The spin of six strongly repelling electrons on a seven-site cluster with 10 bonds

The seven sites have one orbital each, and the 10 bonds are 1–2–…–7, 1–3, 1–4, 1–7 and 4–7. The Hamiltonian is H = −t Σ hᵢⱼ + U Σ nᵢ↑nᵢ↓, where hᵢⱼ = Σσ (c†ᵢσ cⱼσ + h.c.) hops along a bond. Here t = −1, so energies are in units of |t|.

This finite Hubbard model holds six electrons, and E(S) is its lowest energy with total spin S. Which spin does the ground state have at large U, and from which U on can that be proved?

Each U that suffices for the proof is rounded up, as are bounds marked ≤, and any U up to which a trial state wins is rounded down. Ratios and percentages come from the printed numbers.

The one-electron levels are −2.1792, −1.5661, −1, 0, 0.1969, 1.4329 and 3.1155. The fully polarized state fills the lowest six, for an energy of −3.1155 at any U. There is one hole, and the product of the matrix elements −t is positive around every loop, so Nagaoka's theorem puts that state among the lowest at U = ∞. Let T be the hopping, P project on states with no doubly occupied site, and Q = 1 − P. At U = ∞ only PTP is left.

S | multiplets in P | in Q | lowest of T | lowest of PTP
0 | 35 | 455 | −9.4906 | −2.958002
1 | 63 | 525 | −8.4906 | −3.065672
2 | 35 | 105 | −6.7276 | −3.088485
3 | 7 | 0 | −3.1155 | −3.115514

The septet wins at U = ∞, and since that state feels no repulsion, its energy E* ≈ −3.115514 is an upper bound at every U. For another spin, let γ be the height of PTP above E*, and κ the depth of T below E*, so that Q(H − E*)Q ≥ U − κ. With B = QTP, the Schur complement shows that this spin lies above E* once U > κ + ‖B(PTP − E*)⁻¹B†‖, and more crudely once U > κ + ‖B‖²/γ. For S = 1 the crude value is about 5.3751 + 20.217/0.049842. Keeping all of QHQ gives the exact U at which the spin passes E*. Each value is rounded up and verified (0.3 s in all), and covers every larger U.

S | κ | γ | ‖B‖² | U that suffices: crude | with the resolvent | with all of QHQ
0 | 6.3751 | 0.157512 | 23.475 | 156 | 57.7 | 50.3
1 | 5.3751 | 0.049842 | 20.217 | 411 | 112 | 106
2 | 3.6121 | 0.027029 | 13.993 | 522 | 103 | 98.2

So the ground state is a septet for every U ≥ 106. The crude test asks for 4.9 times that, and the resolvent for 1.06 times. The limit is set by S = 1, although S = 2 comes closer at U = ∞. Trial states show where full polarization fails. Moving the top electron to the lowest orbital with its spin reversed gains 3.6121, and costs U times the double occupancy Σ⟨nᵢ↑⟩⟨nᵢ↓⟩ = 0.684×0.004 + 0.738×0.015 + 0.694×0.111 + 0.741×0.290 + 0.726×0.191 + 0.662×0.172 + 0.756×0.217 ≈ 0.722. A Gutzwiller factor g on the doubly occupied amplitudes trades one for the other.

g | ⟨T⟩ − E* ≤ | double occupancy ≤ | beats E* for U <
1 | −3.6121 | 0.72215 | 5.00
0.7 | −3.4435 | 0.56016 | 6.14
0.5 | −2.9666 | 0.39385 | 7.53
0.3 | −1.9207 | 0.18957 | 10.13
0.2 | −1.1430 | 0.09418 | 12.13
0.1 | −0.2496 | 0.02534 | 9.85
0.05 | 0.2069 | 0.00646 | never

The best state with one reversed spin beats E* up to U = 98.1, and one with S = 1 up to 105. The threshold for full polarization therefore lies between 105 and 106. The table's best Gutzwiller state gets to 11% of the latter. Uncertified values of E(S) − E*, for the spins that depend on U, are:

U | S = 0 | S = 1 | S = 2
5 | −2.159 | −1.918 | −1.255
10 | −1.006 | −0.949 | −0.593
20 | −0.334 | −0.375 | −0.248
50 | −0.001 | −0.070 | −0.056
100 | 0.080 | −0.003 | 0.001
200 | 0.119 | 0.025 | 0.014
500 | 0.142 | 0.040 | 0.022

Other electron numbers N < 7 go the same way.

N | E* | other S | κ | γ | ‖B‖² | U with the resolvent | with all of QHQ
2 | −3.7453 (S = 1) | 0 | 0.6131 | 0.1938 | 13.16 | 13.9 | 9.52
3 | −4.7973 (S = 1/2) | 3/2 | −0.0520 | 0.0520 | 0.00 | 0 | 0
4 | −5.2604 (S = 1) | 0 | 2.2302 | 0.4159 | 19.63 | 19.7 | 15
4 | the same | 2 | −0.5151 | 0.5151 | 0.00 | 0 | 0
5 | −4.5484 (S = 5/2) | 1/2 | 3.9422 | 0.1454 | 20.74 | 46.9 | 41.6
5 | the same | 3/2 | 2.3761 | 0.0407 | 14.54 | 101 | 96.4